Bounds on the spin states of a dimer of face-sharing t₂g ions with nine electrons

The cluster has six orbitals and nine electrons, with model parameters in eV:
- ions A and B: orbitals a, e and e′ at ε = 0; U = 2, J = 0.3
Each atom has Σ εᵢnᵢ + U Σ nᵢ↑nᵢ↓, plus Kanamori's (U − 5J/2)nᵢnⱼ − 2J Sᵢ·Sⱼ + J(c†ᵢ↑c†ᵢ↓cⱼ↓cⱼ↑ + h.c.) for each pair of its orbitals. The hopping −t Σσ (c†ᵢσ cⱼσ + h.c.) has t = 0.2 for A(a)–B(a); t = −0.05 for A(e)–B(e) and A(e′)–B(e′).

E(S) is this finite model's lowest energy with total spin S, measured from 22.1 eV, the rounded minimum without hopping. Which spin is lowest, and how much of the Hilbert space does a proof need?

Bounds are rounded outwards (lower ones down, upper ones up). Differences and percentages come from the printed numbers.

Write n(s) for an atom with n electrons and spin s. The atomic multiplets used below are
- A and B: 3(3/2) at 3.3; 3(1/2) at 4.2; 4(1) at 8.1; 4(0) at 8.7; 5(1/2) at 14; 6(0) at 21

Sort the states of spin S into classes by the multiplet on each atom, merging classes that differ by a symmetry of the bond pattern. If a state's parts have lengths xₖ, then ⟨H⟩ ≥ Σ fₖxₖ² − 2Σ τₖₗxₖxₗ, where fₖ is class k's atomic energy and τₖₗ, for l < k, is the norm of the hopping between two classes. So this comparison matrix's lowest eigenvalue bounds E(S) from below. H also conserves the parity of the electron count in each of {A(a), B(a)}, {A(e), B(e)} and {A(e′), B(e′)}, so each parity sector can have its own matrix, and E(S) is at least the least of their bounds. Numerically a lowest state lies in (odd, odd, odd) for S = 1/2 and 3/2. There the matrix has three classes for S = 1/2 and two classes for S = 3/2. Hopping within a class lowers f by the amount shown.

class | A B | f | τ to earlier rows, S = 1/2 | τ to earlier rows, S = 3/2 | x² at the bound, S = 3/2 | true weight
1 | 5(1/2) 4(1) | 0 | 0.111 within | 0.222 within | 0.993 | 0.997
2 | 5(1/2) 4(0) | 0.6 | 0.184 to 1, 0.111 within | no such state | – | –
3 | 6(0) 3(3/2) | 2.2 | no such state | 0.212 to 1 | 0.007 | 0.003
4 | 6(0) 3(1/2) | 3.1 | 0.203 to 1, 0.203 to 2 | no such state | – | –

With their entries unrounded, the matrices' lowest eigenvalues are at least −0.1824 and −0.2410. Next, keep all states below a cut in f. Alone they give an upper bound. Keeping their coupling to the rest, whose own block is replaced by floors from its comparison matrix, gives a lower bound. For S = 3/2 the cuts keep 18 and 20 of 20 states. The last row is a verified diagonalization, and the others took 0.05 s in all.

method | E(1/2) | E(3/2)
classes by charge alone | ≥ −0.168 | ≥ −0.241
classes by multiplet | ≥ −0.229 | ≥ −0.241
classes by multiplet and parity | ≥ −0.183 | ≥ −0.241
cut at 1 eV | [−0.145, −0.141] | [−0.230, −0.222]
cut at 3 eV | [−0.145, −0.141] | [−0.230, −0.229]
all states | [−0.1443, −0.1442] | [−0.2296, −0.2295]

For S = 3/2 the multiplet bound in the sector shown misses the last row's upper end by 0.0115 eV, or 5.0% of |E(3/2)|, which measures the gain from hopping. Making the true state's couplings between classes all negative changes nothing, so the slack comes from its parts not attaining the norms and floors. Finer classes needn't help: for S = 1/2, splitting the charge classes by multiplet lowers the bound. The ground state is a quartet, and the doublet is 85.2 to 85.4 meV higher. Given its upper bound, the rows down to classes by charge alone already exclude the other spin shown.

With every hopping scaled, the bound by multiplet and parity and a numerical eigenvector give these brackets.

factor | E(1/2) | E(3/2) | width/|E(3/2)|
0.25 | [−0.0323, −0.0299] | [−0.05687, −0.05607] | 1.4%
0.5 | [−0.0736, −0.0636] | [−0.1161, −0.1130] | 2.7%
1.5 | [−0.321, −0.246] | [−0.374, −0.349] | 7.2%
2 | [−0.480, −0.393] | [−0.512, −0.471] | 8.7%